Bounds on the lowest ²Σ⁺ and ⁴Σ⁺ levels of LiHeH³⁺ (line with spacings R and 5R/4, R = 1.25 bohr)

Three electrons move in the continuum around fixed nuclei: He, Li and H lie on a line in that order, with spacings R and 5R/4, where R = 1.25. In atomic units Ĥ = h₁ + h₂ + h₃ + 1/r₁₂ + 1/r₁₃ + 1/r₂₃, with h = −∇²/2 − 2/r_He − 3/r_Li − 1/r_H. Energies omit the nuclear repulsion, 6/1.25 + 3/1.5625 + 2/2.8125 ≈ 7.431. The point group is C∞v, of whose rotations about the z axis only multiples of 45° are used to sort the states. In each of the sectors ²Σ⁺ (totally symmetric) and ⁴Σ⁺, the levels are E₀ ≤ E₁ ≤ …, with each multiplet counted once. Enclose E₀.

Bounds are rounded outwards (lower ones and ρ down, upper ones up). Percentage gaps come from the printed numbers.

The simplest bound unites the centres. With the hydrogen-like g_A = −∇²/2 − 6/r_A, h = (1/3)g_He + (1/2)g_Li + (1/6)g_H, so dropping the repulsion and filling each g's shells gives at least −40.5 for doublets (1s² 2s) and −27 for quartets (1s 2s 2p). The states of h below −0.87 are counted by the eigenvalues above 1 of its Birman–Schwinger kernel. Expanding that in 1950 Sturmians, with a bound on the rest, shows that eigenvalue number 31 is at most 0.976, so there are only 30: 10×σ + 6×π + 3×δ + φ. Gaussian orbitals |i⟩ approximate those, and 3×σ + 2×π more allow for correlation. Bounds on their residuals prove h ≥ Σ eᵢ|i⟩⟨i| − 0.87(1 − P), where P projects on all 37. These are the main ones used below, with their radius about the centre of charge, their mean inverse distance from each kind of centre (which shows where they sit) and their e:

orbital | √⟨r²⟩ | ⟨1/r_He⟩ | ⟨1/r_Li⟩ | ⟨1/r_H⟩ | e
1σ | 0.603 | 0.89 | 2.93 | 0.62 | −6.790
2σ | 1.23 | 2.09 | 1.03 | 0.42 | −4.443
3σ | 1.71 | 0.48 | 0.90 | 1.22 | −2.963
1π | 1.39 | 0.72 | 0.92 | 0.50 | −2.898
4σ | 1.9 | 0.70 | 0.70 | 0.56 | −2.194
5σ | 2.4 | 0.73 | 0.60 | 0.37 | −1.883
1δ | 2.3 | 0.47 | 0.52 | 0.39 | −1.645
6σ | 3.0 | 0.41 | 0.56 | 0.58 | −1.512
1φ | 3.5 | 0.32 | 0.33 | 0.29 | −1.029

Without repulsion a configuration has its bare energy, the sum of its e. Bazley's projection restores part of the repulsion: by Cauchy–Schwarz, 1/r₁₂ is at least the operator that is (Q r₁₂ Q)⁻¹ on a set Q of orbital pairs and 0 elsewhere. One use of it is to split Ĥ into pairs, as half the sum of hᵢ + hⱼ + 2/rᵢⱼ. Each term is then above −9.737 (³Σ⁺) as a triplet and −10.733 (¹Σ⁺) as a singlet. That gives (3/4)(−9.737 − 10.733) ≥ −15.353 for doublets, which have on average 3/2 pairs of each kind, and (3/2)(−9.737) ≥ −14.606 for quartets, whose three pairs are all triplets. With the three projected repulsions kept together, a state with an electron outside P is only known to lie above the other two electrons' bound plus that electron's −0.87. That is a ceiling on the bounds, at −12.052 − 0.87 = −12.922 for doublets and −10.472 − 0.87 = −11.342 for quartets. With all pairs in Q, the sectors with the lowest bounds are:

sector | lowest configuration | bare | configurations | E₀ ≥
²Σ⁺ | (1σ)² 2σ | −6.790 − 6.790 − 4.443 = −18.023 | 1933 | −14.892
²Π | (1σ)² 1π | −6.790 − 6.790 − 2.898 = −16.478 | 2816 | −13.518
²Δ | (1σ)² 1δ | −6.790 − 6.790 − 1.645 = −15.225 | 2081 | ceiling
²Φ | (1σ)² 1φ | −6.790 − 6.790 − 1.029 = −14.609 | 1402 | ceiling
⁴Σ⁺ | 1σ 2σ 3σ | −6.790 − 4.443 − 2.963 = −14.196 | 797 | −12.355
⁴Π | 1σ 2σ 1π | −6.790 − 4.443 − 2.898 = −14.131 | 1313 | −12.036
⁴Δ | 1σ 2σ 1δ | −6.790 − 4.443 − 1.645 = −12.878 | 955 | ceiling
⁴Σ⁻ | 1σ (1π)² | −6.790 − 2.898 − 2.898 = −12.586 | 667 | ceiling
⁴Φ | 1σ 2σ 1φ | −6.790 − 4.443 − 1.029 = −12.262 | 634 | ceiling

The next bare energies in ²Σ⁺ are (1σ)² 3σ at −16.543, (1σ)² 4σ at −15.774 and 1σ (2σ)² at −15.676. The next bare energies in ⁴Σ⁺ are 1σ 2σ 4σ at −13.427, 1σ 2σ 5σ at −13.116 and 1σ 2σ 6σ at −12.745. With Q limited to pairs of the lowest orbitals (42 s in all), the ceiling and the first two levels' bounds are:

orbitals | ²Σ⁺ ceiling | E₀ ≥ | E₁ ≥ | ⁴Σ⁺ ceiling | E₀ ≥ | E₁ ≥
2 | −13.094 | −15.188 | −15.160 | −11.397 | −13.491 | −12.722
3 | −13.064 | −15.125 | −14.389 | −11.388 | −12.713 | −12.458
5 | −13.058 | −15.118 | −14.383 | −11.388 | −12.713 | −12.458
8 | −13.050 | −15.105 | −14.064 | −11.387 | −12.455 | −12.401
13 | −13.042 | −15.067 | −13.918 | −11.371 | −12.430 | −12.014
18 | −13.030 | −15.051 | −13.892 | −11.367 | −12.410 | −11.680
30 | −13.023 | −15.034 | −13.879 | −11.362 | −12.399 | −11.673
33 | −13.014 | −15.003 | −13.866 | −11.353 | −12.384 | −11.659
37 | −12.922 | −14.892 | −13.752 | −11.342 | −12.355 | −11.639

For a normalized ψ of K symmetrized correlated Gaussians, λ = ⟨Ĥ⟩ is an upper bound and r = (Ĥ − λ)ψ is the residual. If λ < ρ ≤ E₁, then (Ĥ − E₀)(Ĥ − ρ) ≥ 0, which gives Temple's E₀ ≥ λ − ‖r‖²/(ρ − λ). Even with half its kinetic energy, h is certified to stay above −12.1. So with T the electrons' kinetic energy and any s > 0, Ĥ + c ≥ (T + s)/2 for c = 36.3 + s/2. Dividing the product by Ĥ + c discounts the residual's short wavelengths, and gives the weighted bound E₀ ≥ λ − μ(ρ + c)/(ρ − λ) for a certified μ ≥ 2⟨r|(T + s)⁻¹|r⟩. Both norms are rounded up far enough to cover the rounding of λ.

²Σ⁺ has ρ = −13.752, s = 10 and c = 41.3:

K | λ | ‖r‖² | μ | Temple's bound | weighted bound | seconds
4 | −14.433 | 33.7 | 0.314 | −64.0 | −27.136 | 0.3
8 | −14.569 | 24.8 | 0.172 | −45.0 | −20.369 | 0.6
16 | −14.652 | 18.8 | 0.0802 | −35.6 | −17.107 | 1.5
32 | −14.686 | 12.8 | 0.0295 | −28.4 | −15.557 | 4.0
64 | −14.698 | 6.59 | 0.00775 | −21.67 | −14.924 | 14
128 | −14.7014 | 3.54 | 0.00200 | −18.44 | −14.7595 | 48
256 | −14.7022 | 1.82 | 0.000452 | −16.62 | −14.7154 | 160

In the last row ρ − λ = 0.9502, so the weighted bound subtracts 0.000452·27.548/0.9502 ≤ 0.0132.

⁴Σ⁺ has ρ = −11.639, s = 10 and c = 41.3:

K | λ | ‖r‖² | μ | Temple's bound | weighted bound | seconds
4 | −12.088 | 23.8 | 0.232 | −65.1 | −27.414 | 0.3
8 | −12.192 | 22.7 | 0.164 | −53.3 | −20.989 | 0.6
16 | −12.273 | 15.3 | 0.0662 | −36.5 | −15.371 | 1.5
32 | −12.302 | 9.05 | 0.0213 | −26.0 | −13.255 | 4.3
64 | −12.312 | 5.20 | 0.00626 | −20.04 | −12.588 | 12
128 | −12.3148 | 2.56 | 0.00135 | −16.11 | −12.3741 | 44
256 | −12.3153 | 1.35 | 0.000312 | −14.32 | −12.3290 | 170

In the last row ρ − λ = 0.6763, so the weighted bound subtracts 0.000312·29.661/0.6763 ≤ 0.0137.

Here are the lower bounds together. In brackets is each one's gap to the best upper bound, relative to the ionization energy (the ion's ground energy, from a separate trial function, less this level's upper bound: −11.929 + 14.702 = 2.773 for ²Σ⁺) and the mean electron repulsion (1.780 for ⁴Σ⁺).

method | ²Σ⁺ | ⁴Σ⁺
united centres | −40.5 (930%) | −27 (825%)
bare | −18.023 (120%) | −14.196 (106%)
pairs | −15.353 (23%) | −14.606 (129%)
Bazley, 37 orbitals | −14.892 (6.8%) | −12.355 (2.2%)
Temple | −16.62 (69%) | −14.32 (113%)
weighted | −14.7154 (0.48%) | −12.3290 (0.77%)
E₀ ∈ | [−14.7154, −14.7022] | [−12.3290, −12.3153]

⁴Σ⁺ − ²Σ⁺ is in [2.3732, 2.4001], and the first row whose bound on ⁴Σ⁺ proves that order is "bare". Adding at least 7.431 for the centres puts ²Σ⁺ above −7.285, at least 1.937 above separated ground-state Li⁺ + He⁺ + H⁺ (at most −(3 − 5/16)² − 2 ≤ −9.222, by a screened 1s² trial function). Adding at least 7.431 for the centres puts ⁴Σ⁺ above −4.898, at least 2.102 above separated ground-state Li²⁺ + He⁺ + H (−9/2 − 2 − 1/2 = −7). The lowest doublet is ²Σ⁺, as the same methods give ²Π ≥ −13.518 and at least −12.922 in every other sector. The lowest quartet is ⁴Σ⁺, as the same methods give ⁴Π ≥ −12.036 and at least −11.342 in every other sector. The last trial functions have these means, which are not bounds (Σ runs over the electrons or their pairs, and equivalent centres are averaged):

state | kinetic energy | r₁₂ | Σ1/rᵢⱼ | Σ1/r_He | Σ1/r_Li | Σ1/r_H
²Σ⁺ | 9.872 | 1.32 | 3.067 | 3.760 | 6.151 | 1.668
⁴Σ⁺ | 8.776 | 2.05 | 1.780 | 3.368 | 4.624 | 2.264